Casimir bounds for spins 1/2 on a pair of butterflies linked at the wing tips

All 8 sites have spin s = 1/2. H = Σ J Sᵢ·Sⱼ over 12 bonds:
J = 4 on 5–6
J = 3 on 1–4, 2–4, 6–7
J = 2 on 3–7, 4–8
J = 1 on 1–2, 1–3, 2–3, 5–7, 5–8, 6–8
Bound E₀, the lowest of its 256 energies, by splitting H into solvable pieces.

Bounds are rounded outwards (lower ones down, upper ones up). Gaps, the slack and its shares come from the printed numbers.

If H is a sum of pieces, E₀ is at least the sum of their lowest eigenvalues. S(A) sums the spins on the sites A, so S(A)² = Σ s(s+1) + 2Σ Sᵢ·Sⱼ. Two such spins of sizes a and b, coupled to c (written a ⊗ b → c), have S(A)·S(B) = [c(c+1) − a(a+1) − b(b+1)]/2. Images are under (1 2).

Minimizing each bond, E₀ ≥ −6×(1/2)×(1/2 + 1) − 3×3×(1/2)×(1/2 + 1) − 2×2×(1/2)×(1/2 + 1) − 4×(1/2)×(1/2 + 1) = −17.25. That would need S₁·S(2,3,4) = −3×0.75 = −2.25, below its minimum −1.25.

A star is a site with some of its neighbours. A linear program shares the couplings among stars:
  2 S₄·S(1,2,8) ≥ −2×(1/2)×(3/2 + 1) = −2.5
  S₅·S(6,7,8) ≥ −(1/2)×(3/2 + 1) = −1.25
  S₆·S(5,7,8) ≥ −(1/2)×(3/2 + 1) = −1.25
  0.5 S₁·S(2,4) ≥ −0.5×(1/2)×(1 + 1) = −0.5; likewise S₂·S(1,4)
  S₃·S(1,7) ≥ −(1/2)×(1 + 1) = −1; likewise S₃·S(2,7)
  0.5 S₄·S(1,2) ≥ −0.5×(1/2)×(1 + 1) = −0.5
  2 S₆·S(5,7) ≥ −2×(1/2)×(1 + 1) = −2
Pairs in several pieces get their full J: 2×0.5 = 1 on 1–2; 2 + 2×0.5 = 3 on 1–4; 2×1 = 2 on 3–7; 2 + 2×1 = 4 on 5–6; 2 + 1 = 3 on 6–7 (and pairs equivalent by symmetry). So E₀ ≥ −2.5 − 1.25 − 1.25 − 2×0.5 − 2×1 − 0.5 − 2 = −10.5. No weights do better: ⟨Sᵢ·Sⱼ⟩ = −0.5 on 1–2, 1–4, 2–4; −0.25 on 1–3, 2–3, 4–8, 5–7, 5–8, 6–7, 6–8; −0.75 on 3–7, 5–6 obeys all such inequalities at this energy. But it makes S(1,2,4)² = 2.25 + 2×(−3×0.5) = −0.75, below its minimum 0.75.

Adding triangles:
  2 S₄·S(1,2,8) ≥ −2×(1/2)×(3/2 + 1) = −2.5
  0.5 S(1,2,4)² ≥ 0.5×(1/2)×(3/2) = 0.375
  S₃·S(1,7) ≥ −(1/2)×(1 + 1) = −1; likewise S₃·S(2,7)
  0.5 S(5,6,7)² ≥ 0.5×(1/2)×(3/2) = 0.375
  0.5 S(5,6,8)² ≥ 0.5×(1/2)×(3/2) = 0.375
  2 S₆·S(5,7) ≥ −2×(1/2)×(1 + 1) = −2
Pairs in several pieces get their full J: 2 + 1 = 3 on 1–4, 6–7; 2×1 = 2 on 3–7; 2 + 2×1 = 4 on 5–6 (and pairs equivalent by symmetry). Subtract the squares' s(s+1) terms, 4.5×0.75 = 3.375. So E₀ ≥ −2.5 + 0.375 − 2×1 + 0.375 + 0.375 − 2 − 3.375 = −8.75. Bicliques such as S(1,2)·S(3,4) gain nothing.

Any state's mean energy bounds E₀ from above. A collinear state with 3, 4, 6 down frustrates 1–2, 5–7, 5–8 and gives −1 − 3×0.75 − 2×0.5 − 3×0.25 + 3×0.25 = −4.25. In a coupled state Sᵢ acts as gᵢS(A) (projection theorem), with g = 1 at first. Joining A to B adds the energy K times the product S(A)·S(B), where K = Σ J gᵢgⱼ over the bonds between them:
  Align S(1,2,8) to 3/2: g = 1/3, inner bonds 1×0.25 = 0.25.
  S₅ with S₆, 1/2 ⊗ 1/2 → 0: product (0 − 0.75 − 0.75)/2 = −0.75, K = 4, energy −3.
  S(1,2,8) with S₄, 3/2 ⊗ 1/2 → 1: product (2 − 3.75 − 0.75)/2 = −1.25, K = 2×3×(1/3) + 2×(1/3) = 8/3, energy −10/3; g scales by (3.75 − 1.25)/2 = 5/4 and −1/4.
  S(1,2,4,8) with S₇, 1 ⊗ 1/2 → 3/2: product (3.75 − 2 − 0.75)/2 = 0.5, K = 0, energy 0; g scales by (2 + 0.5)/3.75 = 2/3 and 1/3.
  S(1,2,4,7,8) with S₃, 3/2 ⊗ 1/2 → 1: product (2 − 3.75 − 0.75)/2 = −1.25, K = 2×1×(5/18) + 2×(1/3) = 11/9, energy −55/36.
So E₀ ≤ 0.25 − 3 − 10/3 − 55/36 = −137/18, with S = 1 carried by S(1,2,3,4,7,8).

method | certified E₀ | relative gap to −8.0569
12 bonds | ≥ −17.2500 | 114%
+ 32 stars | ≥ −10.5000 | 30%
+ 4 triangles | ≥ −8.7500 | 8.6%
+ 2 bicliques | ≥ −8.7500 | 8.6%
+ mixtures of S(A)², S(B)², S(A)·S(B) (0.1 s) | ≥ −8.7500 | 8.6%
SDP, ⟨O†O⟩ ≥ 0 for O linear in the spins (22 moments, <0.1 s) | ≥ −12.7867 | 59%
SDP, O quadratic (157 moments, 0.1 s) | ≥ −8.0680 | 0.14%
collinear | ≤ −4.2500 | 47%
coupled | ≤ −7.6111 | 5.5%
diagonalization (blocks ≤ 28, <0.1 s) | −8.0570 to −8.0569 | 0

Uncertified ⟨Sᵢ·Sⱼ⟩, averaged over images, in the ground state (coupled state in brackets): 0.250 (0.250) on 1–2, −0.250 (−0.347) on 1–3, −0.456 (−0.417) on 1–4, −0.592 (−0.417) on 3–7, −0.313 (−0.417) on 4–8, −0.699 (−0.750) on 5–6, 0.160 (0.000) on 5–7, 0.067 (0.000) on 5–8, −0.209 (0.000) on 6–7, −0.060 (0.000) on 6–8. The last split's slack, −8.0569 + 8.75 = 0.6931, divides among its pieces by how far their means in that state (from unrounded correlations) exceed their minima:
piece | mean | minimum | share with images
S₃·S(1,7) | −0.843 | −1 | 45%
2 S₆·S(5,7) | −1.817 | −2 | 26%
0.5 S(1,2,4)² | 0.463 | 0.375 | 13%
0.5 S(5,6,8)² | 0.432 | 0.375 | 8%
2 S₄·S(1,2,8) | −2.451 | −2.5 | 7%
0.5 S(5,6,7)² | 0.3765 | 0.375 | <0.5%
Rounding makes the shares total 99%.

Diagonalization finds S = 1 for the ground state. It puts other total spins, led by 0, above −7.5326, so at least 0.5243 higher.